Delsarte–Yudin and Cohn–Woo three-point bounds for 39 particles on the sphere S⁴ with the long-range repulsion −r

N = 39 classical particles lie on the unit sphere in ℝ⁵, and r is the chord between two. The energy E sums −r over all 741 pairs, and E₀ is its minimum.

Bounds are rounded outwards (lower ones down, upper ones up). The percentages that pairs and triples leave or close come from the printed bounds, and shares of the slack are rounded so that they add up.

With t = x·y = 1 − r²/2, a pair has f(t) = −(2 − 2t)^(1/2). The zonal polynomials of S⁴ are P₁ = t, P₂ = (5t² − 1)/4, P₃ = (7t³ − 3t)/4, P₄ = (21t⁴ − 14t² + 1)/8, P₅ = (33t⁵ − 30t³ + 5t)/8, P₆ = (429t⁶ − 495t⁴ + 135t² − 5)/64, … By the addition theorem, each structure factor S_k = 1 + (2/39) Σ_pairs P_k(t) is a sum of squares. For h = Σ c_k P_k,
E = 760.5 c₀ − 19.5 h(1) + Σ_pairs (f − h) + 19.5 Σ_(k≥1) c_k S_k,
so E₀ ≥ 760.5 c₀ − 19.5 h(1) if h ≤ f and c₁, c₂, … ≥ 0.

Where should h touch f? The uniform moments are ⟨t^j⟩ = 0, 1/5, 0, 3/35, 0, 1/21, … If S₁ to S_m vanished, a particle's 38 partners would have Σ t^j = 39⟨t^j⟩ − 1 = −1, 34/5, −1, 82/35, −1, 6/7, … up to j = m. Rule m, the Gauss or Radau quadrature for these sums, puts w partners at each root t of a polynomial. As f's derivatives are nonnegative, its Hermite interpolant there is an h ≤ f. Each has c_k ≥ 0, and proves E₀ ≥ 19.5 Σ w f. The last column is the rule's own 1 + Σ w P_(m+1)(t), which no real configuration can make negative. All entries are calculated from the unrounded t and w.
m | polynomial | t (w) | f(t) | lower bound | S_(m+1)
1 | 38t + 1 | −1/38 (38) | −1.433 | −1061.7 | −8.5
2 | (t + 1)(185t − 29) | −1 (6.01), 0.157 (31.99) | −2.000, −1.299 | −1044.55 | −8.6
3 | 165t² + 20t − 29 | −0.484 (17.46), 0.363 (20.54) | −1.723, −1.129 | −1038.71 | −2.7
4 | (t + 1)(203t² − 18t − 29) | −1 (1.54), −0.336 (19.64), 0.425 (16.82) | −2.000, −1.635, −1.072 | −1037.943 | −1.6
5 | 133t³ + 70t² − 37t − 10 | −0.762 (4.97), −0.218 (18.16), 0.453 (14.87) | −1.877, −1.561, −1.046 | −1037.7731 | 1.6
At m = 6, the rule has a root outside (−1, 1). Rule 5 has S₇ = 3.5, S₈ = 0.081, S₉ = −0.64, S₁₀ = 1.5, S₁₁ = 1.2. Imposing S_k ≥ 0 up to k = 20 gives −1037.7635.

For an explicit h of degree 5, round the nodes to −0.75, −0.75, −0.2, −0.2, 0.45, 0.45 (doubled where h is tangent). Calculated unrounded and shown to 7 decimals, f's divided differences are
order 0: −1.8708287, −1.8708287, −1.5491933, −1.5491933, −1.0488088, −1.0488088
order 1: 0.5345225, 0.5847916, 0.6454972, 0.7698223, 0.9534626
order 2: 0.0913983, 0.1103739, 0.1912693, 0.2825235
order 3: 0.0345012, 0.0674128, 0.1403911
order 4: 0.0274264, 0.0608152
order 5: 0.027824
h = −1.8708287 + 0.5345225(t + 0.75) + 0.0913983(t + 0.75)² + 0.0345012(t + 0.75)²(t + 0.2) + 0.0274264(t + 0.75)²(t + 0.2)² + 0.027824(t + 0.75)²(t + 0.2)²(t − 0.45)
= −1.4143085 + 0.7062513t + 0.1759041t² + 0.0962801t³ + 0.0677712t⁴ + 0.027824t⁵
= −1.3733187 + 0.754139 P₁ + 0.1768679 P₂ + 0.0694713 P₃ + 0.0258176 P₄ + 0.0067452 P₅.
Here f − h = (t + 0.75)²(t + 0.2)²(t − 0.45)² f⁽⁶⁾(ξ)/720 ≥ 0, h(1) = −0.3402777 and E₀ ≥ −1037.774.

Could real particles follow rule 5? Call its shells A, B, C. The polynomials ℓ_a = Σ ℓ_ak P_k that are 1 on shell a and 0 on the others are 0.1532 − 0.3562 P₁ + 1.2096 P₂, 0.3981 − 0.8451 P₁ − 2.1907 P₂, 0.4487 + 1.2014 P₁ + 0.9811 P₂. Sums of their products would be uniform averages, so a pair in shell c, at t, would carry 39 Σ ℓ_ak ℓ_bk P_k(t)/n_k − ℓ_a(1)δ_bc − ℓ_b(1)δ_ac triangles with the other sides a and b, where n_k = 1, 5, 14 counts harmonics. The table uses the unrounded t and ℓ, and takes each triangle on one of its sides.
ab on c | Gram determinant | count
AA on A | −1.626 | 0.087
AB on A | −0.461 | −0.284
AC on A | 0.16 | 4.166
BB on A | 0.252 | 8.296
BC on A | 0.317 | 10.153
CC on A | −0.305 | 0.549
BB on B | 0.837 | 7.694
BC on B | 0.743 | 7.202
CC on B | 0.452 | 4.889
CC on C | 0.57 | 7.711
The count is negative for AB on A. The count is positive, although a negative determinant forbids the triangle, for AA on A and CC on A.

For three distinct particles x, y, z let u = x·y, v = x·z, p = y·z − uv and q = (1 − u²)(1 − v²). The zonal polynomials of the azimuths about x become Q₀ = 1, Q₁ = p, Q₂ = (4p² − q)/3, Q₃ = 2p³ − pq, Q₄ = (16p⁴ − 12p²q + q²)/5, Q₅ = (16p⁵ − 16p³q + 3pq²)/3, … Averaged over triples, M_k[i, j] = 37⟨u^i v^j Q_k⟩ + ⟨u^(i+j) (1 − u²)^k⟩ is positive semidefinite, by the same addition theorem, and the Gram determinant requires q ≥ p². A semidefinite program adds this up to total degree D, and interval arithmetic verifies its bound.
D | moments | nearest shells t (w) with w > 0.06, uncertified | lower bound | seconds
10 | 66 | −0.8 (3.6), −0.42 (6.3), −0.15 (13.6), 0.46 (14.5) | −1037.7615 | 0.9
12 | 101 | …, −0.49 (4.8), −0.18 (15), 0.26 (1.2), 0.46 (13.4), 0.56 (0.5) | −1037.7540 | 1.3
14 | 146 | …, −0.6 (3.8), −0.33 (5.8), −0.15 (11.5), 0.38 (4.5), 0.48 (10.3) | −1037.7473 | 7.8
16 | 203 | …, −0.47 (4.2), −0.22 (10.6), −0.07 (4.6), 0.43 (11), 0.52 (3.7) | −1037.7401 | 35

The best of 1000 numerical descents has, numerically, 21 kinds of site, with t from −0.975 to 0.603. Its verified energy gives −1037.7401 ≤ E₀ ≤ −1037.6969. Random positions average −1016.23, so the correlation energy (the amount that the upper bound saves) is 21.47. Pairs alone leave 0.31% of the correlation energy. Triples close 3.0% of that at D = 10, 14.3% at D = 12, 24.3% at D = 14 and 35.1% at D = 16, leaving 0.20%.

At D = 14 the gain over pairs (uncertified) falls to 89% without M₀, 17% without M₁, 34% without M₂, 56% without M₃ and 95% without M₅. It stays above 95% without any one of q ≥ p² and M₄. These tests don't cover the other constraints. At D = 16, S₁ to S₉ are 0, 0.00021, 0, 0.0010, 0.0068, 2.1, 2.5, 0.45, 0.18 in the relaxed optimum (where 0 means under 10⁻⁴) and 1.2×10⁻⁹, 5.7×10⁻⁵, 0.00067, 0.0029, 0.13, 2.3, 1.9, 0.61, 0.50 in the trial. On the trial, the certificate's slack comes from penalized triangles (41%), M₄ (19%), M₃ (12%), M₂ (9%), M₅ (8%) and smaller terms (11%). No pair's slack can exceed the gap, so interval bounds on it show that a ground state has every r ≥ 0.16.